Torsional levels of benzenesulfonyl fluoride

Let φ be the F–S–C–C dihedral angle of benzenesulfonyl fluoride (SMILES O=S(=O)(F)c1ccccc1). In cm⁻¹, on 2π-periodic functions,

H = −F d²/dφ² + V, F = 0.346, V = 557 + 575 cos 2φ + 18 cos 4φ.

V was fitted to MP2/def2-TZVP energies along a relaxed scan (rms error 2 cm⁻¹), and F to the inverse reduced moment of inertia; the rounded numbers define H. Let E₀ < E₁ < … be the levels whose states are even in φ and have period π. Bound the ground level E₀ and the spacings above it, and find what they prove about the shape of benzenesulfonyl fluoride. All claims are about this model, not about experiment.

Bounds, including derived ones, the tabulated min U and any figure marked "at least" or "at most", are rounded outwards (lower ones down, upper ones up). Percentages come from the printed numbers.

Between 0° and 90°, V peaks at 0° (1150.0). The well at 90° has V = 0.0000 and V″ = 2012.000, so its harmonic quantum is √(2·0.346·2012.000) = 37.3136 and its harmonic ground level 18.6568.

For any S(φ), Barta's inequality with exp S gives E₀ ≥ min U, where U = V − 0.346(S″ + S′²). A cosine series S makes U a polynomial in cos 2φ, whose minimum is checked by Sturm's theorem.

S = −13.4 cos 2φ gives U ≈ 432.744 + 556.454 cos 2φ + 142.256 cos 4φ, with the minimum 18.407 at 84°.

S = −17.2932 cos 2φ − 0.963 cos 4φ gives a U with the minima 18.60271 at 81° and 18.60262 at 90°.

S = −19.043856 cos 2φ − 1.6660484 cos 4φ − 0.1182559 cos 6φ gives a U with the minima 18.606409 at 77° and 18.606405 at 86°.

cosines in S | best min U found | distance to the upper bound 18.606525, relative to the zero-point energy 18.6 | time
1 | 18.40 | 1.1% | 70 ms
2 | 18.6026 | 0.021% | 100 ms
3 | 18.60640 | 0.00067% | 200 ms

Excited levels need another argument. Keep cos mφ for even m ≤ M. Within the omitted waves H ≥ 0.346m², and only the first 2 of them couple back, so a finite matrix bounds every level from below. That floor passes E₁ only from m ≈ √(92.62/0.346) = 16.4. The upper ends are Ritz values, and the results after this table use M = 48. Rows that would repeat the one above are left out.

M | E₀ | E₁ | time
8 | [−114, 30] | [40, 227] | 4 ms
16 | [−41, 19] | [19, 103] | 6 ms
24 | [18.6030, 18.6072] | [75, 93] | 9 ms
32 | [18.606524, 18.606525] | [92.61774, 92.61806] | 10 ms
40 | [18.606524, 18.606525] | [92.617965, 92.617966] | 10 ms

In this table Barta's bound with 3 cosines is passed at M = 32. The lowest harmonic level, 18.6568, is too high by at least 0.050.

With E₁ in [92.617965, 92.617966], the spacing E₁ − E₀ is 74.011 to 74.012. The same truncation works in the other sectors, where the bounds are subtracted before rounding. Among sin mφ with even m, the lowest level is 37.110 to 37.111 above E₀. Among cos mφ with odd m, the lowest level is 37.110 to 37.111 above E₀. Among sin mφ with odd m, the lowest level is at most 7×10⁻¹⁰ above E₀. E₀ is about 1131.4 below the lowest peak, at 0°.

Gaps and ratios use the printed bounds unless stated. Intermediate decimals and uncertified values are each rounded from full precision.